Temple's bound with a proved gap for a 13-site piece of the square lattice in the Hubbard model

The sites, with one orbital each, lie on a square grid:

 1   2   3   4       5   6
         7   8   9  10  11
            12  13

The 15 nearest-neighbour bonds are 1–2–3–4, 5–6, 7–8–9–10–11, 12–13, 3–7, 4–8, 5–10, 6–11, 8–12 and 9–13. The Hamiltonian is H = −t Σ hᵢⱼ + U Σ nᵢ↑nᵢ↓, where hᵢⱼ = Σσ (c†ᵢσ cⱼσ + h.c.) hops along a bond. Here t = 1 and U = 6, so energies are in units of t.

With five electrons and total spin 1/2, this finite lattice model has 13,013 multiplets, with energies E₀ ≤ E₁ ≤ …. We bound E₀ from both sides, using only products of the Hamiltonian with vectors.

Bounds are rounded outwards: lower ones (including Temple's ρ) down, and upper ones (the mean energies) up. Differences and percentages come from the printed numbers.

Temple's inequality says that a state with mean energy m and variance σ² gives E₀ ≥ m − σ²/(ρ − m), provided that m < ρ ≤ E₁. It follows from ⟨(H − E₀)(H − ρ)⟩ ≥ 0. A Ritz value for E₁ is an upper bound, so it can't serve as ρ. But the repulsion is positive, so no level Eⱼ falls as U grows, and at U = 0 all are known. The one-electron levels are ±2.5940, ±2.0971, ±1.6537, ±0.9616, ±0.4624 and 0 (three times). Listing their occupations from the lowest up, the free doublets begin:

level | occupations | energy
E₀ | 221 | −11.0359
E₁ | 212 | −10.5925
E₂ | 2201 | −10.3438
E₃ | 122 | −10.0956
E₄–E₅ | 2111 | −9.9004
E₆ | 22001 | −9.8446
E₇ | 2021 | −9.4570
E₈–E₉ | 1211 | −9.4035
E₁₀–E₁₁ | 21101 | −9.4012
E₁₂–E₁₄ | 220001, 2200001, 22000001 | −9.3822
E₁₅ | 2102 | −9.2083
E₁₆–E₁₇ | 1121 | −8.9601
E₁₈ | 20201 | −8.9578
E₁₉–E₂₄ | 211001, 2110001, 21100001 | −8.9388
E₂₅ | 220000001 | −8.9198
E₂₆–E₂₇ | 12101 | −8.9043
E₂₈ | 2012 | −8.7649

The free E₁ gives ρ = −10.593, but at U = 6 the best trial state has m = −9.537060, which is above it. So start from E₂₈ ≥ −8.765 and raise U in steps, with the start and the steps planned from the numerical low spectrum up to the final U. Eⱼ ≥ x means that at most j levels lie below x, so finding i of them in a window under x leaves at most j − i below the window, there and at all larger U. Residuals verify each value to 10⁻⁴ (0.6 s in all, without the planning).

U | known | eigenvalues found below that | conclusion
0.2 | E₂₈ ≥ −8.765 | −8.7856, −8.7940, −8.8112, −8.8162, −8.8218, −8.8387, −8.8408, −8.8519, −8.8524, −8.8540, −8.8643, −8.87492 | E₁₆ ≥ −8.876
0.7 | E₁₆ ≥ −8.876 | −8.8870, −9.0266, −9.0376, −9.0432, −9.0560, −9.0690, −9.0828, −9.1133, −9.1453 | E₇ ≥ −9.146
1.6 | E₇ ≥ −9.146 | −9.1551, −9.2225 | E₅ ≥ −9.223
2.1 | E₅ ≥ −9.223 | −9.2440 | E₄ ≥ −9.245
2.6 | E₄ ≥ −9.245 | −9.2511 | E₃ ≥ −9.252
4.2 | E₃ ≥ −9.252 | −9.2595 | E₂ ≥ −9.260
5.3 | E₂ ≥ −9.260 | −9.2662 | E₁ ≥ −9.267

So ρ = −9.267 is valid at U = 6, whereas such a chain from E₁₅ or E₁₆ is estimated to end near −9.65 or −9.47. The trial states are Lanczos vectors grown from the free ground doublet, which has Σ⟨nᵢ↑nᵢ↓⟩ = 0.0008 + 0.0122 + 0.0663 + 2×0.0250 + 2×0.0429 + 0.0371 + 0.0918 + 0.0500 + 0.0843 + 0.0191 + 0.0160 = 0.5134, and so m ≈ −11.0359 + 6×0.5134. The tridiagonal matrix begins with −7.96, 0.79, 6.40, 1.46, 3.16 on its diagonal and 3.66, 4.31, 6.86, 4.54 beside it. Lehmann's bound is Temple's for the vector of the same Krylov space that makes it highest. Widths are shares of the 1.58 that m gains in all.

Lanczos steps | m ≥ E₀ | σ² | ρ − m | Temple | width | Lehmann | width
0 | −7.955 | 13.4 | −1.312 | no bound | – | no bound | –
1 | −9.28621 | 2.169 | 0.01921 | −122.2 | 7146% | −120.9 | 7064%
2 | −9.4366 | 0.485 | 0.1696 | −12.30 | 181% | −11.81 | 150%
3 | −9.498 | 0.163 | 0.231 | −10.21 | 45% | −10.01 | 32%
4 | −9.515 | 0.0673 | 0.248 | −9.79 | 17% | −9.69 | 11%
6 | −9.529 | 0.0228 | 0.262 | −9.617 | 5.6% | −9.572 | 2.7%
8 | −9.533 | 0.00960 | 0.266 | −9.570 | 2.3% | −9.547 | 0.89%
10 | −9.5356 | 0.00382 | 0.2686 | −9.550 | 0.91% | −9.5401 | 0.28%
12 | −9.5364 | 0.00171 | 0.2694 | −9.5428 | 0.41% | −9.5383 | 0.12%
15 | −9.53687 | 0.000519 | 0.26987 | −9.5388 | 0.12% | −9.53736 | 0.031%
20 | −9.537043 | 0.000065 | 0.270043 | −9.53729 | 0.016% | −9.537102 | 0.0037%
25 | −9.537060 | 0.0000059 | 0.270060 | −9.537082 | 0.0014% | −9.537066 | 0.00038%

Taking E₀ ≈ −9.537060, after four steps the upper bound is off by 0.022 and Temple's by 0.25. The inequality allows the admixed states to sit at ρ, 0.270 above E₀, while their typical excitation energy σ²/(m − E₀) is 0.0673/0.022 ≈ 3.1. The numerical E₁ ≈ −9.195 in place of ρ would narrow Temple's last bracket by a factor of 1.27. Temple's last bound is −9.537082, and Lehmann's best gives −9.537066 ≤ E₀ ≤ −9.537060. This doublet is nondegenerate, with the next at least 0.270060 higher.